The order of the low levels of two electrons on three charges 5/4 (line with spacings R and 2R, R = 1.25 bohr)

Two electrons move in the continuum around fixed point charges: X(1), X(2) and X(3) lie on a line in that order, with spacings R and 2R, where R = 1.25. In atomic units Ĥ = h₁ + h₂ + 1/r₁₂, with h = −∇²/2 − (5/4)/r_X(1) − (5/4)/r_X(2) − (5/4)/r_X(3). Energies omit the Coulomb energy among the centres, (25/16)/1.25 + (25/16)/2.5 + (25/16)/3.75 ≈ 2.292. The point group is C∞v, of whose rotations about the z axis only multiples of 45° are used to sort the states. Levels are numbered 1¹Σ⁺, 2¹Σ⁺, … in each sector. How much of their order can be proved?

Bounds are rounded outwards (lower ones down, upper ones up). Gaps come from the printed numbers.

The states of h below −0.314 are counted by the eigenvalues above 1 of its Birman–Schwinger kernel. Expanding that in 1518 Sturmians, with a bound on the rest, shows that eigenvalue number 32 is at most 0.975, so there are only 31: 11×σ + 6×π + 3×δ + φ. Gaussian orbitals |i⟩ approximate those, and 5×σ + 3×π + δ more allow for correlation. Bounds on their residuals prove h ≥ Σ eᵢ|i⟩⟨i| − 0.314(1 − P), where P projects on all 44. These are the main ones used below, with their radius about the centre of charge, their mean inverse distance from each kind of centre (which shows where they sit) and their e:

orbital | √⟨r²⟩ | ⟨1/r_X(1)⟩ | ⟨1/r_X(2)⟩ | ⟨1/r_X(3)⟩ | e
1σ | 1.42 | 1.11 | 1.29 | 0.35 | −2.3406
2σ | 2.13 | 0.50 | 0.52 | 1.06 | −1.6601
3σ | 2.24 | 0.81 | 0.80 | 0.62 | −1.2887
1π | 2.37 | 0.49 | 0.55 | 0.34 | −1.0882
4σ | 3.2 | 0.43 | 0.45 | 0.34 | −0.8843
2π | 3.3 | 0.35 | 0.36 | 0.40 | −0.7603
5σ | 4.2 | 0.28 | 0.30 | 0.37 | −0.6994

Without repulsion a configuration has its bare energy, the sum of its e. A state with an electron outside P is only known to lie above −2.3406 − 0.314 = −2.6546, a ceiling on every bound from these orbitals. Bazley's projection restores part of the repulsion: by Cauchy–Schwarz, 1/r₁₂ is at least the operator that is (Q r₁₂ Q)⁻¹ on a set Q of configurations and 0 elsewhere, so that replacement lowers every level. Here Q holds all 1936 products, and the true Ĥ in the same space gives upper bounds (19 s). Each gap is relative to the level's distance below the one-electron ion at −2.339.

level | leading configuration (uncertified) | its bare energy | lower | upper | gap
1¹Σ⁺ | (1σ)² 88% | −2.3406 − 2.3406 = −4.6812 | −3.913 | −3.878 | 2.3%
1³Σ⁺ | 1σ 2σ 96% | −2.3406 − 1.6601 = −4.0007 | −3.632 | −3.627 | 0.39%
2¹Σ⁺ | 1σ 2σ 81% | −2.3406 − 1.6601 = −4.0007 | −3.560 | −3.543 | 1.4%
2³Σ⁺ | 1σ 3σ 93% | −2.3406 − 1.2887 = −3.6293 | −3.155 | −3.144 | 1.4%
1³Π | 1σ 1π 91% | −2.3406 − 1.0882 = −3.4288 | −3.013 | −3.007 | 0.90%
3¹Σ⁺ | 1σ 3σ 69% | −2.3406 − 1.2887 = −3.6293 | −2.993 | −2.959 | 5.5%
1¹Π | 1σ 1π 80% | −2.3406 − 1.0882 = −3.4288 | −2.973 | −2.963 | 1.6%
3³Σ⁺ | 1σ 4σ 90% | −2.3406 − 0.8843 = −3.2249 | −2.890 | −2.884 | 1.1%
4¹Σ⁺ | 1σ 4σ 63% | −2.3406 − 0.8843 = −3.2249 | −2.868 | −2.857 | 2.1%
5¹Σ⁺ | 1σ 5σ 30% | −2.3406 − 0.6994 = −3.0400 | −2.803 | −2.788 | 3.3%
4³Σ⁺ | 1σ 5σ 84% | −2.3406 − 0.6994 = −3.0400 | −2.800 | −2.795 | 1.1%
2³Π | 1σ 2π 85% | −2.3406 − 0.7603 = −3.1009 | −2.791 | −2.783 | 1.8%

The same calculation puts every other level at −2.778 or above, so exactly 5·1 + 1·2 + 4·3 + 2·6 = 31 states lie lower, counting each level's spin and spatial degeneracy. The proved order is 1¹Σ⁺ < 1³Σ⁺ < 2¹Σ⁺ < 2³Σ⁺ < 1³Π < {3¹Σ⁺, 1¹Π} < 3³Σ⁺ < 4¹Σ⁺ < {5¹Σ⁺, 4³Σ⁺, 2³Π}, with chains of overlapping enclosures in braces. Within braces, 4³Σ⁺ lies below 2³Π. Repulsion puts 1³Π below 3¹Σ⁺, although 1σ 1π starts 0.2005 above 1σ 3σ.

Separate Temple–Lehmann bounds with correlated Gaussians narrow 1¹Σ⁺ to [−3.8822434, −3.8821963], 1³Σ⁺ to [−3.6275650, −3.6275381], 2¹Σ⁺ to [−3.54537, −3.54524] and 1³Π to [−3.008849, −3.008542].

Where one configuration makes up at least half of both a triplet and a singlet of the same symmetry, the best of these enclosures test Hund's rule. The means are those of the pure configuration in each spin:

configuration | levels | ⟨r₁₂⟩ | ⟨1/r₁₂⟩ | singlet − triplet | lower level
1σ 2σ | 1³Σ⁺, 2¹Σ⁺ | 2.88, 2.55 | 0.399, 0.530 | [0.0821681, 0.0823250] | triplet
1σ 3σ | 2³Σ⁺, 3¹Σ⁺ | 2.43, 2.10 | 0.498, 0.755 | [0.151, 0.196] | triplet
1σ 1π | 1³Π, 1¹Π | 2.55, 2.30 | 0.462, 0.568 | [0.035542, 0.045849] | triplet
1σ 4σ | 3³Σ⁺, 4¹Σ⁺ | 3.13, 3.08 | 0.369, 0.439 | [0.016, 0.033] | triplet